Barta's rule for the spin-1/2 XXZ model on a graph of six sites and nine bonds

The bonds ⟨ij⟩ are 1–2, 1–3, 2–3, 2–4, 3–4, 3–5, 3–6, 4–5, 4–6. H = Σ J [SᵢˣSⱼˣ + SᵢʸSⱼʸ + Δ SᵢᶻSⱼᶻ], in the sector whose total Sᶻ is N below its maximum. Does Barta's rule, that E₀ ≥ min Hψ/ψ for positive ψ, apply to the lowest level E₀ of the sector named? Enclose that level.
  (a) N = 3; J = 4; Δ = 1; even under the site swap (5 6) and odd under ↑ ↔ ↓
  (b) N = 3; J = 4; Δ = 0; even under the site swap (5 6) and odd under ↑ ↔ ↓

Bounds are rounded outwards (lower ones down, upper ones up). Percentages come from the rounded numbers as printed.

(a) The amplitudes (with their weights) are ψ₁ on ↓↓↓↑↑↑ (2), ψ₂ on ↓↓↑↓↑↑ (2), ψ₃ on ↓↓↑↑↓↑ (4), ψ₄ on ↓↑↓↓↑↑ (2), ψ₅ on ↓↑↓↑↓↑ (4), ψ₆ on ↓↑↑↓↓↑ (4), ψ₇ on ↓↑↑↑↓↓ (2). The weight w counts the configurations that share an amplitude, up to a sign. H is symmetric for the squared norm Σ wψ², and ⟨H⟩ = Σ wψ(Hψ)/Σ wψ². Now
  (Hψ)₁ = ψ₁ + 2ψ₂ + 4ψ₃ + 2ψ₄
  (Hψ)₂ = 2ψ₁ − ψ₂ + 4ψ₃ + 2ψ₄ − 2ψ₇
  (Hψ)₃ = 2ψ₁ + 2ψ₂ − ψ₃ + 2ψ₅
  (Hψ)₄ = 2ψ₁ + 2ψ₂ − 5ψ₄ + 4ψ₅ + 4ψ₆ − 2ψ₇
  (Hψ)₅ = 2ψ₃ + 2ψ₄ − ψ₅ + 2ψ₇
  (Hψ)₆ = 2ψ₄ − 3ψ₆ + 2ψ₇
  (Hψ)₇ = −2ψ₂ − 2ψ₄ + 4ψ₅ + 4ψ₆ − 3ψ₇
The rule needs every off-diagonal element of H to be negative or zero. Around ψ₂ → ψ₁ → ψ₃ → ψ₂ the elements are 2, 4, 2. An odd number are positive, and changing the signs of amplitudes keeps the elements' product. So they cannot all be made negative, and the rule does not apply.

For an upper bound, ψ = (−3, −1, 2, 12, −5, −6, 9) has Hψ = (27, 9, −20, −130, 51, 60, −93) and ⟨H⟩ = (−162 − 18 − 160 − 3120 − 1020 − 1440 − 1674)/(18 + 2 + 16 + 288 + 100 + 144 + 162) = −3797/365 ≤ −10.4027. Yet (1, 2, 3, 2, 3, 1, 1) goes to (21, 14, 9, 10, 9, 3, 5), from which the rule would give the false E₀ ≥ 3.

Making every off-diagonal element negative can only lower E₀, as replacing ψ by |ψ| shows, and then the rule holds. That matrix maps (4, 6, 3, 12, 5, 5, 9) to (−44, −68, −33, −138, −53, −57, −103), so E₀ ≥ −23/2 = −11.5. Completing squares keeps the signs:
  ⟨ψ|H + 11|ψ⟩ = 2(ψ₄ + 4ψ₆ + ψ₇)² + (8/5)(ψ₁ + ψ₂ + 5ψ₃ + ψ₅)² + (2/7)(−2ψ₂ − 3ψ₄ + 4ψ₅ + 7ψ₇)² + (4/91)(7ψ₁ + 4ψ₂ + 13ψ₄ + 20ψ₅)² + (2/2145)(−63ψ₁ − 23ψ₂ + 132ψ₅)² + (2/1001)(91ψ₁ − ψ₂)² + (4384/273)ψ₂² ≥ 0,
so E₀ ≥ −11.

Hence −11 ≤ E₀ ≤ −10.4027, a gap of 11% of the trial energy's depth below the best unsymmetrized configuration (at −5). Numerically (uncertified) E₀ ≈ −10.4186, so the lower bound has 97% of the slack.

(b) Now
  (Hψ)₁ = 2ψ₂ + 4ψ₃ + 2ψ₄
  (Hψ)₂ = 2ψ₁ + 4ψ₃ + 2ψ₄ − 2ψ₇
  (Hψ)₃ = 2ψ₁ + 2ψ₂ + 2ψ₅
  (Hψ)₄ = 2ψ₁ + 2ψ₂ + 4ψ₅ + 4ψ₆ − 2ψ₇
  (Hψ)₅ = 2ψ₃ + 2ψ₄ + 2ψ₇
  (Hψ)₆ = 2ψ₄ + 2ψ₇
  (Hψ)₇ = −2ψ₂ − 2ψ₄ + 4ψ₅ + 4ψ₆
Around ψ₂ → ψ₁ → ψ₃ → ψ₂ the elements are 2, 4, 2, so again the rule does not apply.

For an upper bound, ψ = (−4, −1, 3, 10, −6, −5, 8) has Hψ = (30, 8, −22, −70, 42, 36, −62) and ⟨H⟩ = (−240 − 16 − 264 − 1400 − 1008 − 720 − 992)/(32 + 2 + 36 + 200 + 144 + 100 + 128) = −2320/321 ≤ −7.2274. Yet (2, 1, 2, 2, 2, 1, 1) goes to (14, 14, 10, 16, 10, 6, 6), from which the rule would give the false E₀ ≥ 5.

With its off-diagonal elements made negative, H maps (7, 9, 5, 11, 6, 5, 10) to (−60, −76, −44, −96, −52, −42, −84), so E₀ ≥ −44/5 = −8.8. Better,
  ⟨ψ|H + 8|ψ⟩ = 2(ψ₄ + 4ψ₆ + ψ₇)² + (4ψ₁ + ψ₂ + 2ψ₃ + ψ₄)² + 2(ψ₃ + ψ₄ + 4ψ₅ + ψ₇)² + (1/3)(−2ψ₂ − ψ₃ − 4ψ₄ + 6ψ₇)² + (1/51)(ψ₂ − 16ψ₃ + 17ψ₄)² + (8/493)(29ψ₂ + 12ψ₃)² + (531/29)ψ₃² ≥ 0,
so E₀ ≥ −8.

Hence −8 ≤ E₀ ≤ −7.2274, a gap of 11% of the trial energy's depth below the best unsymmetrized configuration (at 0). Numerically E₀ ≈ −7.2366, so the lower bound has 99% of the slack.